Anisotropic four-photon Rabi model with a Kerr term: lowest level of a sector

A doublet (σz = ±1, σ₊ = σ₋† = |↑⟩⟨↓|) couples to an untruncated oscillator a. In units of a's quantum,
H = a†a + σz + 0.25a†²a² + 0.01(a⁴σ₊ + a†⁴σ₋) + 0.02(a†⁴σ₊ + a⁴σ₋).
Enclose the lowest energy E among the states that H connects to |0,↑⟩ (no quanta).

Bounds are rounded outwards (lower ones down, upper ones up). Gaps, misses and percentage errors come from the printed numbers.

a⁴σ₋ annihilates |0,↑⟩, and a†⁴σ₋ and a†⁴σ₊ alternately generate |0,↑⟩, |4,↓⟩, |8,↑⟩, |12,↓⟩, |16,↑⟩, …. In this chain d(n) = ⟨n|H|n⟩ and β(n) = ⟨n−1|H|n⟩², counting sites from 0.
|8j,↑⟩: d(2j) = 8j + 1 + 0.25(8j)(8j−1) = 16j² + 6j + 1, β(2j) = 0.0004(8j)(8j−1)(8j−2)(8j−3).
|8j+4,↓⟩: d(2j+1) = (8j+4) − 1 + 0.25(8j+4)(8j+3) = 16j² + 22j + 6, β(2j+1) = 0.0001(8j+4)(8j+3)(8j+2)(8j+1).
Thus d = 1, 6, 23, 44, 77, 114, 163, 216, … and β = 0, 0.0024, 0.672, 1.188, 17.472, 11.628, 102.0096, 49.14, ….

For any weight q > 0, a link can lower the energy by at most qψ(n)² + (β/q)ψ(n−1)², by a completed square. So H ≥ diag R, with R(n) = d(n) − q(n) − β(n+1)/q(n+1) and q(0) = 0. The weights q(2j) = 0.2(8j)(8j−1) and q(2j+1) = 0.2(8j+4)(8j+3) give
R(2j) = 16j² + 6j + 1 − 0.2(8j)(8j−1) − 0.0005(8j+2)(8j+1) = 3.168j² + 7.588j + 0.999,
R(2j+1) = 16j² + 22j + 6 − 0.2(8j+4)(8j+3) − 0.002(8j+6)(8j+5) = 3.072j² + 10.624j + 3.54.
So R = 0.999, 3.54, 11.755, 17.236, 28.847, … and E ≥ R(0) = 0.999.

Now keep sites 0 to 3 exact. Beyond site 3, R(n) ≥ R(4) = 28.847 ≥ x = 0.9994, so there the pivots of H − x, eliminated inwards by p(n) = d(n) − x − β(n+1)/p(n+1), are at least q(n). From q(4) = 48, rounding down:
p(3): 43.0006 − 17.472/48 → 42.6366
p(2): 22.0006 − 1.188/42.6366 → 21.9727
p(1): 5.0006 − 0.672/21.9727 → 4.97
p(0): 0.0006 − 0.0024/4.97 → 0.0001
All are positive, so E ≥ 0.9994. The state ψ = (100, −1) has Σψ² = 10001 and Σdψ² = 10000 + 6 = 10006, and the links subtract 2(100√0.0024) ≥ 9.7, so ⟨H⟩ ≤ (10006 − 9.7)/10001 ≤ 0.9996.

The coupling lowers the level by S = d(0) − E ≈ 4.83e-4. Each row is a separate certificate, whose pivots keep more digits than the worked ones.
last site kept | lower (pivots) | upper (chain cut there) | gap/S | time
1 | 0.9995142 | 0.9995201 | 0.012 | 4 ms
2 | 0.9995170905 | 0.9995170967 | 1.3e-5 | 5 ms
3 | 0.9995170928 | 0.9995170929 | 2.1e-7 | 6 ms

The bound 0.999 misses by 107% of S, of which 48% is ⟨R⟩ − R(0) and 52% the dropped squares. Uncertified, ⟨a†a⟩ ≈ 3.90e-4 and ⟨σz⟩ ≈ 1.000.

Second-order perturbation theory about site 0 gives 1 − 0.0024/5 ≈ 0.9995200000, which is too high by 0.60% of S. Fourth order adds (0.0024/5²)(0.0024/5 − 0.672/22) ≈ −0.0000028863, and the sum, 0.9995171137, is too high by 0.0043% of S. Without the even links (rotating-wave approximation) the lowest level is in the pair |0,↑⟩, |4,↓⟩, at 3.5 − √(2.5² + 0.0024) ≈ 0.99952005, which is too high by 0.61% of S.

With the couplings scaled by λ, new round weights, and the miss and S taken from each row's upper bound:
λ | bound from the least R | E | its miss/S
0.25 | 0.9999000 | [0.9999699, 0.9999700] | 233%
0.5 | 0.999750 | [0.999879, 0.999880] | 108%
1.5 | 0.99775 | [0.99890, 0.99891] | 106%
2 | 0.99600 | [0.99803, 0.99804] | 104%
3 | 0.99100 | [0.99542, 0.99543] | 97%